Three-index conditions on a few orbitals: PS₂⁺, (12e, 10o)

The model geometry is linear, with these bond lengths in Å: each P–S 1.85. H is the Coulomb Hamiltonian of 12 electrons in the 10 natural orbitals of a ¹Ag CASSCF/cc-pVDZ solution, with 17 inner orbitals (6 ag, 1 b₂g, 1 b₃g, 5 b₁u, 2 b₂u, 2 b₃u) kept full. This finite model is defined by its integrals in double precision, and its lower bounds say nothing about the continuum.

Orbitals (D2h labels; main atomic weights):
1 (ag): σ(P–S); P 3s 46%, S 3p 39%
2 (b₂u), 3 (b₃u): π(P–S); S 3p 51%, P 3p 48%
4 (b₁u): σ(P–S); S 3p 63%, P 3p 31%
5 (b₂g), 6 (b₃g): nonbonding π; S 3p 97%
7 (b₂u), 8 (b₃u): π*(P–S); P 3p 51%, S 3p 48%
9 (ag): σ*(P–S); S 3p 55%, P 3s 35%
10 (b₁u): σ*(P–S); P 3p 38%, S 3p 32%, non-valence 16%

The determinant Φ with occupations |2222220000⟩ lies at −1135.4817 hartree. E is H's lowest singlet eigenvalue, in millihartree (mEh) from there, and −E will be called the correlation energy. On which orbitals must T1 and T2′ be imposed to mend the DQG lower bound?

Energy bounds are rounded outwards (lower ones down, upper ones up). The gaps and percentages that follow come from the printed numbers.

⟨H⟩ is linear in the one- and two-electron density matrices (the moments), so its minimum under conditions that every state obeys is a lower bound, here certified in interval arithmetic. The minimizing moments are called the optimum. With annihilators a, occupations n = a†a and their total N, ⟨B†B⟩ ≥ 0 for any linear combination B of monomials aa (D), a†a† (Q) or a†a (G). For aaa (T1) or a†aa (T2), the three-electron terms cancel in ⟨B†B + BB†⟩ ≥ 0. T2′ is ⟨B†B + CC†⟩ ≥ 0, where C is of type a†aa and B adds single annihilators to it. The moments are spin-invariant, and obey the sum rules ⟨X(N − 12)⟩ = ⟨XS_z⟩ = 0 for X = 1 or a†a.

Full CI (1,844 ¹Ag functions) gives a state Ψ with the leading weights |2222220000⟩ 0.883, |2222111100⟩ 0.018, |2221211010⟩ 0.0097, |2221120110⟩ 0.0097, |2222202000⟩ 0.0085, |2222020200⟩ 0.0085 and occupations 1.973, 1.964, 1.964, 1.956, 1.945, 1.945, 0.090, 0.090, 0.056, 0.016. Ψ proves E ≤ −127.829 and is numerically exact, so a lower bound's gap to that is its own slack. DQG gives E ≥ −149.6 in 0.2 s, a gap of 21.771 mEh, or 17% of the correlation energy.

Restricted to k orbitals, T1 and T2′ are matrices with one row for each operator, or k(2k² − k + 1) spin-adapted rows. The DQG optimum, with (uncertified) occupations 1.962, 1.951, 1.951, 1.954, 1.932, 1.932, 0.108, 0.108, 0.078, 0.026, violates them by over 10⁻⁵ on 4 of the 45 pairs, 42 of the 120 triples and 148 of the 210 quadruples of orbitals. An eigenvalue is the least value of a condition's mean square over B with coefficients of norm 1. Each line below adds the conditions on one of the most violated sets to DQG, or on all sets of a size at once, as separate matrices.
orbitals | rows | lowest eigenvalue | E ≥ | DQG gap closed
{1,4} | 14 | −0.0032 | −149.6 | 0%
{1,9} | 14 | −0.0017 | −149.6 | 0%
{4,9,10} | 48 | −0.0057 | −148.7 | 4.1%
{1,2,3} | 48 | −0.0051 | −149.4 | 0.9%
{1,2,8} | 48 | −0.0047 | −149.6 | 0%
{1,2,7,9} | 116 | −0.0095 | −148.8 | 3.7%
{1,3,8,9} | 116 | −0.0095 | −148.8 | 3.7%
{1,4,9,10} | 116 | −0.0075 | −147.67 | 8.9%
{5,6,7,8} | 116 | −0.0060 | −149.6 | 0%
all pairs | 630 | – | −149.6 | 0%
all triples | 5760 | – | −148.0 | 7.3%

Now grow the best of those quadruples, 1, 4 [σ(P–S)] and 9, 10 [σ*(P–S)], by adding each time the orbital that exposes the lowest eigenvalue. The DQG optimum violates T1 on the set. Take B₁ = a₁₀↑a₉↓a₉↑ and B₂ = a₁₀↑a₄↓a₄↑ (braces are anticommutators).
rounded mean of | Ψ | DQG
{B₁†, B₁} = n₉↑n₉↓n₁₀↑ + (1−n₉↑)(1−n₉↓)(1−n₁₀↑) = 1 − n₉↑ − n₉↓ − n₁₀↑ + n₉↑n₉↓ + n₉↑n₁₀↑ + n₉↓n₁₀↑ | 0.947 | 0.946
{B₂†, B₂} = n₄↑n₄↓n₁₀↑ + (1−n₄↑)(1−n₄↓)(1−n₁₀↑) | 0.006 | 0.002
{B₁†, B₂} = [n₁₀↑ + (1−n₁₀↑)]a†₉↑a†₉↓a₄↓a₄↑ = a†₉↑a†₉↓a₄↓a₄↑ | −0.061 | −0.087
In the last column the cross term's size exceeds the Cauchy–Schwarz limit √(0.946×0.002) = 0.043. For B = B₁ + 8B₂, ⟨B†B + BB†⟩ = 0.946 + 64×0.002 − 16×0.087 = −0.318, against 0.355 in Ψ.
The DQG optimum violates T2′ on the set. Take B₁ = a†₄↓a₁₀↑a₉↑ and B₂ = a†₉↓a₁₀↑a₄↑.
rounded mean of | Ψ | DQG
{B₁†, B₁} = (1−n₄↓)n₉↑n₁₀↑ + n₄↓(1−n₉↑)(1−n₁₀↑) = n₄↓ − n₄↓n₉↑ − n₄↓n₁₀↑ + n₉↑n₁₀↑ | 0.950 | 0.950
{B₂†, B₂} = n₄↑(1−n₉↓)n₁₀↑ + (1−n₄↑)n₉↓(1−n₁₀↑) | 0.006 | 0.004
{B₁†, B₂} = −[n₁₀↑ + (1−n₁₀↑)]a†₉↑a†₉↓a₄↓a₄↑ = −a†₉↑a†₉↓a₄↓a₄↑ | 0.061 | 0.087
In the last column the cross term's size exceeds the Cauchy–Schwarz limit √(0.950×0.004) = 0.062. For B = B₁ − 8B₂, ⟨B†B + BB†⟩ = 0.950 + 64×0.004 − 16×0.087 = −0.186, against 0.358 in Ψ. With 116 rows on {1,4,9,10} (0.3 s), E ≥ −147.67: 8.9% of the DQG gap is closed.

Adding orbital 2, 3, 5, 6, 7 or 8 would expose an eigenvalue of −0.0014, −0.0014, −0.00042, −0.00042, −0.0014 or −0.0014, so 7 [π*(P–S)] is next. The previous optimum violates T2′ on the enlarged set. Take B₁ = a†₇↓a₇↑a₁↑, B₂ = a†₁↓a₁₀↑a₄↑ and B₃ = a†₁↓a₉↑a₁↑, with {B₁†, B₂} = 0.
rounded mean of | Ψ | optimum
{B₁†, B₁} = n₁↑n₇↑(1−n₇↓) + (1−n₁↑)(1−n₇↑)n₇↓ = n₇↓ + n₁↑n₇↑ − n₁↑n₇↓ − n₇↑n₇↓ | 0.02583 | 0.02068
{B₂†, B₂} = (1−n₁↓)n₄↑n₁₀↑ + n₁↓(1−n₄↑)(1−n₁₀↑) | 0.01605 | 0.01725
{B₃†, B₃} = n₁↑(1−n₁↓)n₉↑ + (1−n₁↑)n₁↓(1−n₉↑) | 0.00389 | 0.00090
{B₁†, B₃} = −[n₁↑ + (1−n₁↑)]a†₁↓a†₇↑a₉↑a₇↓ = −a†₁↓a†₇↑a₉↑a₇↓ | 0.00074 | 0.00342
{B₂†, B₃} = [(1−n₁↓) + n₁↓]a†₄↑a†₁₀↑a₉↑a₁↑ = a†₄↑a†₁₀↑a₉↑a₁↑ | −0.00318 | −0.00280
For B = B₁ − B₂ − 6B₃, the last column gives ⟨B†B + BB†⟩ = 0.02068 + 0.01725 + 36×0.00090 − 12×0.00342 − 12×0.00280 = −0.00431, against 0.13488 in Ψ. With 230 rows on {1,4,7,9,10} (0.3 s), E ≥ −147.57: 9.3% of the DQG gap is closed.

Adding orbital 2, 3, 5, 6 or 8 would expose an eigenvalue of −0.0084, −0.0048, −0.00089, −0.0047 or −0.0054, so 2 [π(P–S)] is next. The previous optimum violates T1 on the enlarged set. Take B₁ = a₉↑a₇↑a₂↑ and B₂ = a₁₀↑a₉↑a₄↑.
rounded mean of | Ψ | optimum
{B₁†, B₁} = n₂↑n₇↑n₉↑ + (1−n₂↑)(1−n₇↑)(1−n₉↑) = 1 − n₂↑ − n₇↑ − n₉↑ + n₂↑n₇↑ + n₂↑n₉↑ + n₇↑n₉↑ | 0.00415 | 0.00707
{B₂†, B₂} = n₄↑n₉↑n₁₀↑ + (1−n₄↑)(1−n₉↑)(1−n₁₀↑) | 0.00038 | 0.00001
{B₁†, B₂} = −[n₉↑ + (1−n₉↑)]a†₂↑a†₇↑a₁₀↑a₄↑ = −a†₂↑a†₇↑a₁₀↑a₄↑ | 0.00028 | 0.00106
In the last column the cross term's size exceeds the Cauchy–Schwarz limit √(0.00707×0.00001) = 0.00027. For B = B₁ − 5B₂, ⟨B†B + BB†⟩ = 0.00707 + 25×0.00001 − 10×0.00106 = −0.00328, against 0.01085 in Ψ.
The previous optimum violates T2′ on the enlarged set. Take B₁ = a†₇↓a₂↑a₁↑ and B₂ = a†₁↓a₇↑a₂↑.
rounded mean of | Ψ | optimum
{B₁†, B₁} = n₁↑n₂↑(1−n₇↓) + (1−n₁↑)(1−n₂↑)n₇↓ = n₇↓ + n₁↑n₂↑ − n₁↑n₇↓ − n₂↑n₇↓ | 0.9375 | 0.9402
{B₂†, B₂} = (1−n₁↓)n₂↑n₇↑ + n₁↓(1−n₂↑)(1−n₇↑) | 0.0034 | 0.0034
{B₁†, B₂} = [n₂↑ + (1−n₂↑)]a†₁↑a†₁↓a₇↓a₇↑ = a†₁↑a†₁↓a₇↓a₇↑ | −0.0339 | −0.0707
In the last column the cross term's size exceeds the Cauchy–Schwarz limit √(0.9402×0.0034) = 0.0565. For B = B₁ + 10B₂, ⟨B†B + BB†⟩ = 0.9402 + 100×0.0034 − 20×0.0707 = −0.1338, against 0.5995 in Ψ. With 402 rows on {1,2,4,7,9,10} (0.4 s), E ≥ −146.34: 15% of the DQG gap is closed.

Adding orbital 3, 5, 6 or 8 would expose an eigenvalue of −0.0079, −0.0018, −0.0085 or −0.0037, so 6 [nonbonding π] is next. The previous optimum violates T1 on the enlarged set. Take B₁ = a₉↑a₇↑a₂↑ and B₂ = a₁₀↑a₇↑a₆↑.
rounded mean of | Ψ | optimum
{B₁†, B₁} = n₂↑n₇↑n₉↑ + (1−n₂↑)(1−n₇↑)(1−n₉↑) = 1 − n₂↑ − n₇↑ − n₉↑ + n₂↑n₇↑ + n₂↑n₉↑ + n₇↑n₉↑ | 0.0042 | 0.0077
{B₂†, B₂} = n₆↑n₇↑n₁₀↑ + (1−n₆↑)(1−n₇↑)(1−n₁₀↑) | 0.0015 | 0.0002
{B₁†, B₂} = [n₇↑ + (1−n₇↑)]a†₂↑a†₉↑a₁₀↑a₆↑ = a†₂↑a†₉↑a₁₀↑a₆↑ | 0.0016 | 0.0030
In the last column the cross term's size exceeds the Cauchy–Schwarz limit √(0.0077×0.0002) = 0.0012. For B = B₁ − 2B₂, ⟨B†B + BB†⟩ = 0.0077 + 4×0.0002 − 4×0.0030 = −0.0035, against 0.0038 in Ψ.
The previous optimum violates T2′ on the enlarged set. Take B₁ = a†₁₀↑a₆↑a₂↑ and B₂ = a†₄↑a₇↑a₆↑.
rounded mean of | Ψ | optimum
{B₁†, B₁} = n₂↑n₆↑(1−n₁₀↑) + (1−n₂↑)(1−n₆↑)n₁₀↑ = n₁₀↑ + n₂↑n₆↑ − n₂↑n₁₀↑ − n₆↑n₁₀↑ | 0.9487 | 0.9409
{B₂†, B₂} = (1−n₄↑)n₆↑n₇↑ + n₄↑(1−n₆↑)(1−n₇↑) | 0.0022 | 0.0001
{B₁†, B₂} = [n₆↑ + (1−n₆↑)]a†₂↑a†₄↑a₁₀↑a₇↑ = a†₂↑a†₄↑a₁₀↑a₇↑ | −0.0250 | −0.0261
In the last column the cross term's size exceeds the Cauchy–Schwarz limit √(0.9409×0.0001) = 0.0097. For B = B₁ + 23B₂, ⟨B†B + BB†⟩ = 0.9409 + 529×0.0001 − 46×0.0261 = −0.2068, against 0.9625 in Ψ. With 644 rows on {1,2,4,6,7,9,10} (0.8 s), E ≥ −144.22: 25% of the DQG gap is closed.

Adding orbital 3, 5 or 8 would expose an eigenvalue of −0.0060, −0.0038 or −0.0043, so 3 [π(P–S)] is next. With 968 rows on {1,2,3,4,6,7,9,10} (1.1 s), E ≥ −142.85: 31% of the DQG gap is closed.

Adding orbital 5 or 8 would expose an eigenvalue of −0.0087 or −0.012, so 8 [π*(P–S)] is next. With 1,386 rows on {1,2,3,4,6,7,8,9,10} (2.8 s), E ≥ −138.20: 52% of the DQG gap is closed.

Orbital 5 [nonbonding π] comes last. With 1,910 rows on {1,2,3,4,5,6,7,8,9,10} (3.9 s), E ≥ −129.114: 94% of the DQG gap is closed, and 1.285 mEh (1.0% of the correlation energy) is left.

Leaving one orbital out loses part of the full gain, from DQG to T1 and T2′ on all orbitals:
orbital | occupation in Ψ | E ≥ | share of the full gain lost
1 [σ(P–S)] | 1.973 | −141.81 | 62%
2 [π(P–S)] | 1.964 | −140.82 | 57%
3 [π(P–S)] | 1.964 | −140.82 | 57%
4 [σ(P–S)] | 1.956 | −140.33 | 55%
5 [nonbonding π] | 1.945 | −138.20 | 44%
6 [nonbonding π] | 1.945 | −138.20 | 44%
7 [π*(P–S)] | 0.090 | −139.29 | 50%
8 [π*(P–S)] | 0.090 | −139.29 | 50%
9 [σ*(P–S)] | 0.056 | −142.95 | 68%
10 [σ*(P–S)] | 0.016 | −139.33 | 50%

So 9 of the 10 orbitals, with 73% of the rows, bring 56% of what all 10 gain.